Bounds on the spin states of a ligand-centred triangle of ions of spin 3/2, 1/2 and 1/2, with an extra electron

The cluster has seven orbitals and 10 electrons, with model parameters in eV:
- ion A: orbitals d₁, d₂ and d₃ at ε = −11; U = 6, J = 1
- ions B and C: orbital d₁ at ε = −3; U = 6
- ligand L: orbitals x and y at ε = 0; no interaction
Each atom has Σ εᵢnᵢ + U Σ nᵢ↑nᵢ↓, plus Kanamori's (U − 5J/2)nᵢnⱼ − 2J Sᵢ·Sⱼ + J(c†ᵢ↑c†ᵢ↓cⱼ↓cⱼ↑ + h.c.) for each pair of its orbitals. The hopping −t Σσ (c†ᵢσ cⱼσ + h.c.) has t = 1.2 for A(d₁)–L(x); t = −0.6 for B(d₁)–L(x) and C(d₁)–L(x); t = 1.04 for B(d₁)–L(y); t = −1.04 for C(d₁)–L(y).

E(S) is this finite model's lowest energy with total spin S, measured from −27 eV, the rounded minimum without hopping. Which spin is lowest, and how much of the Hilbert space does a proof need?

Bounds are rounded outwards (lower ones down, upper ones up, after a tiny safety margin that can shift even round values). Differences and percentages come from the printed numbers.

Write n(s) for an atom with n electrons and spin s. The atomic multiplets used below are
- A: 3(3/2) at −24; 3(1/2) at −21 and −19; 4(1) at −21; 4(0) at −19; 5(1/2) at −15
- B and C: 0(0) at 0; 1(1/2) at −3; 2(0) at 0
- L: 0 for any filling

Sort the states of spin S into classes by the multiplet on each atom, merging classes that differ by a symmetry of the bond pattern. If a state's parts have lengths xₖ, then ⟨H⟩ ≥ Σ fₖxₖ² − 2Σ τₖₗxₖxₗ, where fₖ is class k's atomic energy and τₖₗ, for l < k, is the norm of the hopping between two classes. So this comparison matrix's lowest eigenvalue bounds E(S) from below. H also conserves the parity of the electron count in each of {A(d₁), B(d₁), C(d₁), L(x), L(y)}, A(d₂) and A(d₃), so each parity sector can have its own matrix, and E(S) is at least the least of their bounds. Numerically a lowest state lies in (odd, odd, even) for S = 0 and 1 and (even, odd, odd) for S = 2. There the matrix has 18 classes for S = 0, 19 classes for S = 1 and five classes for S = 2, of which the table lists the main ones.

class | A B C L | f | τ to earlier rows, S = 0 | τ to earlier rows, S = 1 | τ to earlier rows, S = 2 | x² at the bound, S = 2 | true weight
1 | 3(3/2) 2(0) 1(1/2) 4(0) | 0 | no such state | no such state | – | 0.427 | 0.490
2 | 4(1) 1(1/2) 1(1/2) 4(0) | 0 | – | – | – | 0.291 | 0.245
3 | 4(0) 1(1/2) 1(1/2) 4(0) | 2 | – | – | no such state | – | –
4 | 3(1/2) 2(0) 1(1/2) 4(0) | 3 | – | – | no such state | – | –
5 | 3(3/2) 2(0) 2(0) 3(1/2) | 3 | no such state | no such state | 1.47 to 1 | 0.066 | 0.082
6 | 4(1) 2(0) 1(1/2) 3(1/2) | 3 | 1.70 to 2, 1.04 to 4 | 1.70 to 2, 1.04 to 4 | 1.20 to 1, 1.70 to 2 | 0.196 | 0.163
7 | 3(1/2) 2(0) 1(1/2) 4(0) | 5 | 1.04 to 6 | 1.04 to 6 | no such state | – | –
8 | 4(0) 2(0) 1(1/2) 3(1/2) | 5 | 1.70 to 3, 0.600 to 4, 0.600 to 7 | 1.70 to 3, 0.600 to 4, 0.600 to 7 | no such state | – | –
9 | 4(1) 2(0) 0(0) 4(0) | 6 | no such state | 1.70 to 6 | no such state | – | –
10 | 4(1) 2(0) 2(0) 2(0) | 6 | no such state | 2.08 to 6 | no such state | – | –
11 | 4(1) 2(0) 2(0) 2(1) | 6 | 1.70 to 6 | 1.70 to 6 | 1.20 to 5, 1.70 to 6 | 0.020 | 0.020
12 | 5(1/2) 1(1/2) 1(1/2) 3(1/2) | 6 | 1.20 to 2, 1.20 to 3 | 1.20 to 2, 1.20 to 3 | no such state | – | –
13 | 5(1/2) 2(0) 1(1/2) 2(0) | 9 | 1.47 to 6, 0.849 to 8, 1.97 to 12 | 1.47 to 6, 0.849 to 8, 1.97 to 12 | no such state | – | –
14 | 5(1/2) 2(0) 1(1/2) 2(1) | 9 | 0.600 to 6, 1.04 to 8, 1.34 to 12 | 1.20 to 6, 1.04 to 8, 1.47 to 12 | no such state | – | –

With their entries unrounded, the whole matrices' lowest eigenvalues are at least −1.331, −1.685 and −1.394. Next, keep all states below a cut in f. Alone they give an upper bound. Keeping their coupling to the rest, whose own block is replaced by floors from its comparison matrix, gives a lower bound. For S = 2 the cuts keep 5, 5, 19, 34 and 35 of 35 states. The last row is a verified diagonalization, and the others took 0.8 s in all.

method | E(0) | E(1) | E(2)
classes by charge alone | ≥ −1.663 | ≥ −2.150 | ≥ −1.502
classes by multiplet | ≥ −1.461 | ≥ −2.228 | ≥ −1.502
classes by multiplet and parity | ≥ −1.331 | ≥ −1.830 | ≥ −1.394
cut at 1 eV | [−1.331, 0.001] | [−1.830, 0.001] | [−1.326, 0.001]
cut at 3 eV | [−1.331, 0.001] | [−1.830, 0.001] | [−1.326, 0.001]
cut at 6 eV | [−1.235, −0.788] | [−1.213, −0.988] | [−1.201, −1.063]
cut at 10 eV | [−1.114, −1.104] | [−1.129, −1.118] | [−1.201, −1.200]
cut at 16 eV | [−1.114, −1.113] | [−1.129, −1.128] | [−1.201, −1.200]
all states | [−1.1134, −1.1133] | [−1.1282, −1.1281] | [−1.2008, −1.2007]

For S = 2 the multiplet bound in the sector shown misses the last row's upper end by 0.1933 eV, or 16% of |E(2)|, which measures the gain from hopping. Making the true state's couplings between classes all negative changes nothing, so the slack comes from its parts not attaining the norms and floors. Finer classes needn't help: for S = 1, splitting the charge classes by multiplet lowers the bound. The ground state is a quintet, and the triplet is 72.5 to 72.7 meV higher. Given its upper bound, the rows down to the cut at 10 eV already exclude the other spins shown. Comparing the bounds by multiplet and parity with each other would wrongly favour S = 1. Successive intervals from S = 0 are in the ratio 1 : 4.91, where a Heisenberg coupling gives 1 : 2 and pure double exchange gives equal ones.

With every hopping scaled, the bound by multiplet and parity and a numerical eigenvector give these brackets.

factor | E(0) | E(1) | E(2) | width/|E(2)|
0.25 | [−0.0757, −0.0745] | [−0.112, −0.080] | [−0.109, −0.088] | 24%
0.5 | [−0.310, −0.292] | [−0.459, −0.312] | [−0.410, −0.340] | 21%
1.5 | [−3.108, −2.375] | [−3.944, −2.376] | [−2.642, −2.334] | 13%
2 | [−5.372, −3.975] | [−6.567, −3.912] | [−4.012, −3.601] | 11%